Keeping one direction of a positive remainder for a linear rotor in an axial field

(a) A linear rotor has H = L² + V with V = −cos θ, in units of its rotational constant. E₀ is its lowest energy with L_z = 2. Compare V with a solvable potential, then improve that bound by the Cauchy–Schwarz inequality.
(b) As in (a), with V = −10 cos θ.
(c) As in (a), with V = −16 cos θ.

Bounds are rounded outwards (lower ones down, upper ones up). Percentages come from the rounded numbers as printed.

(a) Writing ψ = f(θ) sin²θ e^(2iϕ) turns H into −∇² + V on f, where ∇²f = f″ + 5f′ cot θ, with weight sin⁵θ, and V gains the constant 6. With c = cos θ ∈ [−1, 1] and the constant 6 included, V = 6 − c.

Without V, H₀ has the levels n(n + 5), with φ = 1 at energy e₀ = 0 and a gap Δ = 6 above it. The remainder P = V − 5 is nonnegative,
  V − 5 = 1 − c ≥ 0
and dropping it gives E₀ ≥ 5.

Keep instead P ≥ |Pφ⟩⟨Pφ|/⟨P⟩ and H₀ ≥ e₀ + Δ(1 − |φ⟩⟨φ|). Their sum exceeds e₀ by at least the lower eigenvalue δ of a 2 × 2 matrix on the span of φ and Pφ, with trace Δ + ⟨P²⟩/⟨P⟩ and determinant Δ⟨P⟩. Averaging over the normalized measure, ⟨cⁿ⁺²⟩/⟨cⁿ⟩ = (n + 1)/(n + 7) and odd moments vanish, so ⟨c²⟩ = 1/7. Then
  ⟨P⟩ = ⟨−c + 1⟩ = 1
  ⟨P²⟩ = ⟨c² − 2c + 1⟩ = 1/7 + 1 = 8/7
  trace = 6 + (8/7) = 50/7 and determinant = 6
so E₀ ≥ 5 + δ = 5 + 25/7 − √((25/7)² − 6) = 60/7 − √331/7 > 5.9723. From above, φ itself gives E₀ ≤ 5 + 1 = 6.

So 5.9723 ≤ E₀ ≤ 6.0000, a gap of 0.40% of the height above the bottom of the well (6.98). Numerically (uncertified) E₀ ≈ 5.97623. On the same scale the lower bounds 5.0000 and 5.9723 miss it by 14% and 0.056%, and the upper by 0.34%. The projection recovers 99.6% of what dropping P lost.

(b) With c = cos θ ∈ [−1, 1] and the constant 6 included, V = 6 − 10c.

Without V, H₀ has the levels n(n + 5), with φ = 1 at energy e₀ = 0 and a gap Δ = 6 above it. The remainder P = V + 4 is nonnegative,
  V + 4 = 10 − 10c = 10(1 − c) ≥ 0
and dropping it gives E₀ ≥ −4.

Averaging over the normalized measure, ⟨cⁿ⁺²⟩/⟨cⁿ⟩ = (n + 1)/(n + 7) and odd moments vanish, so ⟨c²⟩ = 1/7. Then
  ⟨P⟩ = ⟨−10c + 10⟩ = 10
  ⟨P²⟩ = ⟨100c² − 200c + 100⟩ = 100/7 + 100 = 800/7
  trace = 6 + (800/7)/10 = 122/7 and determinant = 60
so E₀ ≥ −4 + δ = −4 + 61/7 − √((61/7)² − 60) = 33/7 − √781/7 > 0.721. From above, φ itself gives E₀ ≤ −4 + 10 = 6.

Take f = 1 + 5c/3 + c², so that f′ = (−2c − 5/3) sin θ. With ⟨c⁴⟩ = 1/21 as well,
  norm = ⟨c⁴ + 10c³/3 + 43c²/9 + 10c/3 + 1⟩ = 1/21 + 43/63 + 1 = 109/63
  kinetic = ⟨−4c⁴ − 20c³/3 + 11c²/9 + 20c/3 + 25/9⟩ = −4/21 + 11/63 + 25/9 = 58/21
  potential = ⟨−10c⁵ − 82c⁴/3 − 250c³/9 − 14c²/3 + 10c + 6⟩ = −82/63 − 2/3 + 6 = 254/63
and E₀ ≤ (58/21 + 254/63)/(109/63) = 428/109 < 3.927.

So 0.721 ≤ E₀ ≤ 3.927, a gap of 23% of the height above the bottom of the well (13.9). Numerically (uncertified) E₀ ≈ 3.9115. On the same scale the lower bounds −4.000 and 0.721 miss it by 57% and 23%, and the upper bounds 6.000 and 3.927 by 15% and 0.11%. The projection recovers 60% of what dropping P lost. Temple's inequality can't use this φ and this gap, because ⟨P⟩ ≥ Δ.

(c) With c = cos θ ∈ [−1, 1] and the constant 6 included, V = 6 − 16c.

Without V, H₀ has the levels n(n + 5), with φ = 1 at energy e₀ = 0 and a gap Δ = 6 above it. The remainder P = V + 10 is nonnegative,
  V + 10 = 16 − 16c = 16(1 − c) ≥ 0
and dropping it gives E₀ ≥ −10.

Averaging over the normalized measure, ⟨cⁿ⁺²⟩/⟨cⁿ⟩ = (n + 1)/(n + 7) and odd moments vanish, so ⟨c²⟩ = 1/7. Then
  ⟨P⟩ = ⟨−16c + 16⟩ = 16
  ⟨P²⟩ = ⟨256c² − 512c + 256⟩ = 256/7 + 256 = 2048/7
  trace = 6 + (2048/7)/16 = 170/7 and determinant = 96
so E₀ ≥ −10 + δ = −10 + 85/7 − √((85/7)² − 96) = 15/7 − √2521/7 > −5.03. From above, φ itself gives E₀ ≤ −10 + 16 = 6.

Take f = 1 + 8c/3 + 2c², so that f′ = (−4c − 8/3) sin θ. With ⟨c⁴⟩ = 1/21 as well,
  norm = ⟨4c⁴ + 32c³/3 + 100c²/9 + 16c/3 + 1⟩ = 4/21 + 100/63 + 1 = 25/9
  kinetic = ⟨−16c⁴ − 64c³/3 + 80c²/9 + 64c/3 + 64/9⟩ = −16/21 + 80/63 + 64/9 = 160/21
  potential = ⟨−64c⁵ − 440c⁴/3 − 1024c³/9 − 56c²/3 + 16c + 6⟩ = −440/63 − 8/3 + 6 = −230/63
and E₀ ≤ (160/21 − 230/63)/(25/9) = 10/7 < 1.43.

So −5.03 ≤ E₀ ≤ 1.43, a gap of 37% of the height above the bottom of the well (17.3). Numerically (uncertified) E₀ ≈ 1.300. On the same scale the lower bounds −10.00 and −5.03 miss it by 65% and 37%, and the upper bounds 6.00 and 1.43 by 27% and 0.75%. The projection recovers 44% of what dropping P lost. Temple's inequality can't use this φ and this gap, because ⟨P⟩ ≥ Δ.